An electron in a layer with a magnetic field: hypervirial bounds

In effective atomic units, H = −½ d²/dz² + 0.005(z − 3)² acts in the 1D continuum region 0 < z < 6, with ψ = 0 on both walls. A magnetic field B = 0.1 lies in the plane of the walls, and the momentum along them centres its parabola at z = 3. Use moments of the density to locate E, the second level, and its force on the wall at z = R = 6, meaning −∂E/∂R at fixed potential.

Bounds, including intermediate ones, are rounded outwards (lower ones down, upper ones up). Gaps come from the printed numbers.

With z = 6x and e = 72E, u = ψ obeys −u″ + Qu = eu, where Q = 81/25 − (324/25)x + (324/25)x². Let ∫u² dx = 1 and w = u′(1)². For g(0) = 0, the commutator with g∂ + ∂g gives ⟨Dg⟩ = g(1)w, where Dg = ½g‴ + 2(e − Q)g′ − Q′g. So
  g = x: w = 2e − 162/25 + (972/25)⟨x⟩ − (1296/25)⟨x²⟩
  g = x²: w = 4e⟨x⟩ − (324/25)⟨x⟩ + (324/5)⟨x²⟩ − (1944/25)⟨x³⟩
  g = x³: w = 6e⟨x²⟩ + 3 − (486/25)⟨x²⟩ + (2268/25)⟨x³⟩ − (2592/25)⟨x⁴⟩
  g = x⁴: w = 8e⟨x³⟩ + 12⟨x⟩ − (648/25)⟨x³⟩ + (2916/25)⟨x⁴⟩ − (648/5)⟨x⁵⟩
  g = x⁵: w = 10e⟨x⁴⟩ + 30⟨x²⟩ − (162/5)⟨x⁴⟩ + (3564/25)⟨x⁵⟩ − (3888/25)⟨x⁶⟩
  g = x⁶: w = 12e⟨x⁵⟩ + 60⟨x³⟩ − (972/25)⟨x⁵⟩ + (4212/25)⟨x⁶⟩ − (4536/25)⟨x⁷⟩
  g = x⁷: w = 14e⟨x⁶⟩ + 105⟨x⁴⟩ − (1134/25)⟨x⁶⟩ + (972/5)⟨x⁷⟩ − (5184/25)⟨x⁸⟩
  g = x⁸: w = 16e⟨x⁷⟩ + 168⟨x⁵⟩ − (1296/25)⟨x⁷⟩ + (5508/25)⟨x⁸⟩ − (5832/25)⟨x⁹⟩
If Dg > 0 inside and g(1) ≤ 0, the two sides have opposite signs, so no level has that e. Dg is linear in e, so checking two energies excludes all between. The windows below are placed knowing the levels, from local-energy bounds.

g = −3x² + x³ + 40x⁴ − 93x⁵ + 77x⁶ − 22x⁷ has g(1) = 0 and
  Dg = e(−12x + 6x² + 320x³ − 930x⁴ + 924x⁵ − 308x⁶) + 3 + (12972/25)x − (75096/25)x² + (19536/5)x³ + (131628/25)x⁴ − (535896/25)x⁵ + (710856/25)x⁶ − (456192/25)x⁷ + (114048/25)x⁸.
At e = 15 that is 3 + (8472/25)x − (72846/25)x² + (43536/5)x³ − (217122/25)x⁴ − (189396/25)x⁵ + (595356/25)x⁶ − (456192/25)x⁷ + (114048/25)x⁸, which stays above 0.18 on 0 < x < 1, coming closest near x = 0.53.
At e = 25 that is 3 + (5472/25)x − (71346/25)x² + (59536/5)x³ − (449622/25)x⁴ + (41604/25)x⁵ + (518356/25)x⁶ − (456192/25)x⁷ + (114048/25)x⁸, which stays above 0.45 on 0 < x < 1, coming closest near x = 0.22.
This excludes 15 ≤ e ≤ 25.

g = x − 8x² − 8x³ − 28x⁴ + 682x⁵ − 2050x⁶ + 2594x⁷ − 1532x⁸ + 349x⁹ has g(1) = 0 and
  Dg = e(2 − 32x − 48x² − 224x³ + 6820x⁴ − 24600x⁵ + 36316x⁶ − 24512x⁷ + 6282x⁸) − 762/25 − (4836/25)x + (501132/25)x² − (3059448/25)x³ + (6195918/25)x⁴ − (1920432/25)x⁵ − (12029112/25)x⁶ + (23891112/25)x⁷ − (22394394/25)x⁸ + (11083068/25)x⁹ − (452304/5)x¹⁰.
At e = 25 that is 488/25 − (24836/25)x + (471132/25)x² − (3199448/25)x³ + (10458418/25)x⁴ − (17295432/25)x⁵ + (10668388/25)x⁶ + (8571112/25)x⁷ − (18468144/25)x⁸ + (11083068/25)x⁹ − (452304/5)x¹⁰, which stays above 1.7 on 0 < x < 1, coming closest near x = 0.49.
At e = 34 that is 938/25 − (32036/25)x + (460332/25)x² − (3249848/25)x³ + (11992918/25)x⁴ − (22830432/25)x⁵ + (18839488/25)x⁶ + (3055912/25)x⁷ − (17054694/25)x⁸ + (11083068/25)x⁹ − (452304/5)x¹⁰, which stays above 0.99 on 0 < x < 1, coming closest near x = 0.23.
This excludes 25 ≤ e ≤ 34.

Local-energy bounds show that the second level is the only one between e = 34 and 65, with the next Δ ≈ 49.4 higher. For each degree of g, linear programs extend chains of excluded windows inwards from those two values until the steps become small, each aimed part of the way to the known level and checked exactly. On what is left, any g with g(1) = 1 puts w between the extremes of Dg.
degree | new windows | e ≥ | e ≤ | gap/Δ | w ≥ | w ≤ | seconds
4 | 0 | 34 | 65 | 0.63 | – | – | 0.05
6 | 0 | 34 | 65 | 0.63 | – | – | 0.06
8 | 0 | 34 | 65 | 0.63 | – | – | 0.09
10 | 3 | 37 | 65 | 0.57 | – | – | 0.2
12 | 12 | 39.7 | 41.2 | 0.030 | 75.7 | 78.6 | 0.5
14 | 12 | 40.34 | 40.51 | 0.0034 | 77.04 | 77.36 | 0.7
16 | 11 | 40.385 | 40.397 | 2.4e-4 | 77.130 | 77.153 | 0.8
The best of these give 0.56090 ≤ E ≤ 0.56107, and the force w/(2R³) = w/432 lies between 0.178541 and 0.178595.

The eigenfunction has e ≈ 40.39, ⟨x⟩ ≈ 0.5000 and ⟨x²⟩ ≈ 0.3202 (uncertified), so the first relation reads w ≈ 80.78 − 6.48 + 19.44 − 16.60 ≈ 77.1.